Weighted clusters for the SU(4) Heisenberg model on a modulated honeycomb lattice, J = (1, 0.2, 0.5)

SU(4) spins, each with four colours, sit on an infinite honeycomb lattice with a periodic pattern of couplings. Its 2D cell has eight sites (A1 to A6, B1, B2), and B1(−1,1) is B1 shifted by (−1,1) cells. Each cell's twelve bonds form three symmetry classes:
class 1, J₁ = 1: A1–A3, A2–A4, A5–A6 (making dimers)
class 2, J₂ = 0.2: A1–A2, A3–A6, A4–A5 (making dimers)
class 3, J₃ = 0.5: A1–B2, A2–B1, A3–B1(−1,1), A4–B2(0,−1), A5–B1(−1,0), A6–B2(−1,0) (making three-arm stars)
H = Σ J Pᵢⱼ counts each bond once. Pᵢⱼ swaps two sites' colours. Bound the ground-state energy per site, e.

Bounds are rounded outwards (lower ones down, upper ones up). Unless stated otherwise, gaps and percentages come from the printed numbers.

Let p₁, p₂, p₃ be the means of ⟨P⟩ over each class. Then e = 0.375 p₁ + 0.075 p₂ + 0.375 p₃. The contents of Young diagrams with at most four rows show p₁ ≥ −1 on a bond, p₂ ≥ −1 on a bond and p₃ ≥ −1 on a bond. Multiplying by 0.375, 0.075 and 0.375 and summing gives e ≥ −0.8250.

Any state bounds e from above. These repeat a unit along the given cell vectors, perhaps with commuting or disjoint gates on top, so that interval arithmetic can evaluate them on the infinite lattice.
optimized unit | repeated by | e ≤
eight unentangled spins | (1,0) (0,1) | 10⁻⁶
two 8-site clusters | (1,0) (1,−2) | −0.5276
three 8-site clusters joined by six 2-site gates | (1,0) (1,−3) | −0.5351

For Anderson's cluster bound, spread one cell's total couplings, 3 for p₁, 0.6 for p₂ and 3 for p₃, over the matching terms in a cluster, to make an operator W. Averaged over its symmetry copies, ⟨W⟩ = 8e in the ground state, so e ≥ λ/8 for its lowest eigenvalue λ. The weights can be tuned, and other terms added with weights that cancel over equivalent places, since neither changes that average. These are four of 28 clusters tried with tuned weights, each the best trade-off of bound and simplicity in its size range, except III, picked as a weaker contrast:
I, a hexagon: A1, A2, B1, A5(1,0), A6(1,0), B2
II, A1 with its three neighbours and four further sites: A1, A3, B2, A2, A4(0,1), B1(−1,1), A6, A6(1,0)
III, a class-1 bond with its four neighbours and two further sites: A1, A3, A2, A6, B2, B1(−1,1), A4, A5
IV, A1 with its three neighbours and six further sites: A1, A3, B2, A2, A4(0,1), B1(−1,1), A6, A6(1,0), B1, A5(1,0)

The table has certified lower bounds on e, with the number of free weights in brackets. The gap is from a row's best bound to the best trial state's energy, relative to 0.7414, that state's depth below the infinite-temperature energy 0.20625.
cluster | sites | bonds by class | equal weights | tuned weights | added pair terms | added three-site terms | gap | seconds
I | 6 | 1+1+4 | −0.6804 | −0.6797 (1) | none free | none free | 20% | 0.2
II | 8 | 1+2+4 | −0.6915 | −0.6530 (4) | −0.6356 (12) | −0.6347 (25) | 13% | 0.8
III | 8 | 3+3+2 | −0.7662 | −0.7363 (2) | −0.7358 (5) | −0.7357 (11) | 27% | 0.6
IV | 10 | 2+2+6 | −0.6780 | −0.6374 (7) | −0.6212 (23) | not run | 12% | 5
On IV, tuned weights close 28% of the gap from −0.6780 and added pair terms 11%. The 6 sites of I beat the 8 of III by 0.056.

Number the sites of IV from 1 to 10. Each row's terms share its weight evenly.
for | terms | equal weight | mean in a ground state of that W | tuned weight
p₁ | 1–2 | 1.5 | −0.954 | 2.04
p₁ | 8–10 | 1.5 | −0.971 | 0.96
p₂ | 1–4 | 0.3 | −0.171 | 0.38
p₂ | 2–7 | 0.3 | −0.840 | 0.22
p₃ | 1–3 | 0.5 | −0.277 | 1.32
p₃ | 2–6 | 0.5 | −0.955 | 0.28
p₃ | 3–5 | 0.5 | −0.900 | 0.42
p₃ | 3–8 | 0.5 | −0.616 | 0.75
p₃ | 4–9 | 0.5 | −0.918 | 0.06
p₃ | 9–10 | 0.5 | −0.799 | 0.17
Equal weights let p₃ be −0.955 on 2–6 but −0.277 on the equivalent 1–3. Tuning gives these two terms the weights 0.28 and 1.3, and both means become −0.665 in a mixture of the tuned W's lowest states. For the Young diagrams [3,3,2,2], [4,2,2,2], [5,2,2,1], [3,3,3,1], [4,3,2,1], W's lowest levels are −5.0992, −5.0839, −5.0246, −5.0073, −4.9957, and no other sector goes below the least of them. With these rounded weights, interval Cholesky factorization proves W ≥ −5.0992, so e ≥ −0.6374.

That optimum still tells apart operators that the lattice makes equivalent. Added terms equalize the sets (a), (b) and (c) in turn, each the best of up to four tried, using seven of the 16 further free weights.
set | added terms | mean just before its turn | weight
(a) | P on 1–5 | 0.114 | −0.008
(a) | P on 1–8 | 0.137 | 0.162
(a) | P on 4–10 | −0.036 | 0.027
(a) | P on 5–8 | −0.641 | −0.181
(b) | P on 1–7 | −0.041 | 0.127
(b) | P on 2–4 | −0.316 | −0.127
(c) | P on 1–9 | 0.365 | 0.01
(c) | P on 3–4 | 0.280 | −0.019
(c) | P on 5–6 | 0.450 | 0.043
(c) | P on 6–7 | −0.312 | −0.034
The ten earlier weights are now 1.932, 1.068, 0.457, 0.143, 1.114, 0.377, 0.65, 0.789, 0.034, 0.036. With this rounding, W ≥ −4.9889, so e ≥ −0.6237, a gain of 0.0137. With unrounded weights, the three steps bring 67%, 24% and 9% of the gain. The table's −0.6212 comes from a separate certificate, with all 23 free weights tuned to seven decimals.

The best lower bound is the table's entry for IV with added pair terms, whose certificate isn't printed. So −0.6212 ≤ e ≤ −0.5351, which is 0.5351 to 0.6212 below the unentangled state's 0. Diagonalizing 8 sites with periods (1,0) (0,1) gives an uncertified −0.6154.
uncertified mean | optimum of cluster IV | best trial state | difference × coefficient in e
p₁ | −0.9520 | −0.9349 | 0.0064
p₂ | −0.3125 | 0.0800 | 0.0294
p₃ | −0.6418 | −0.5082 | 0.0501
The last column adds up to 0.0859, which differs from cluster IV's gap of 0.0861 owing to rounding.

Retuning cluster II, without added terms, at other values of J₂ gives these bounds, beside its uncertified means:
J₂ | e ≥ | p₁ | p₂ | p₃
−0.4 | −0.7199 | −0.93 | 0.62 | −0.75
−0.2 | −0.6774 | −0.95 | 0.50 | −0.75
0 | −0.6475 | −0.97 | 0.24 | −0.75
0.4 | −0.6849 | −0.93 | −0.53 | −0.68
0.6 | −0.7343 | −0.87 | −0.78 | −0.62
1 | −0.8625 | −0.78 | −0.89 | −0.62
Used as a trial state at another J₂, the original ground state has energy e + (0.375 p₂)(J₂ − 0.2), which can't be below that row's bound. Since e ≤ −0.5351, J₂ = −0.4 gives p₂ ≤ (−0.7199 + 0.5351)/(−0.225) ≤ 0.822.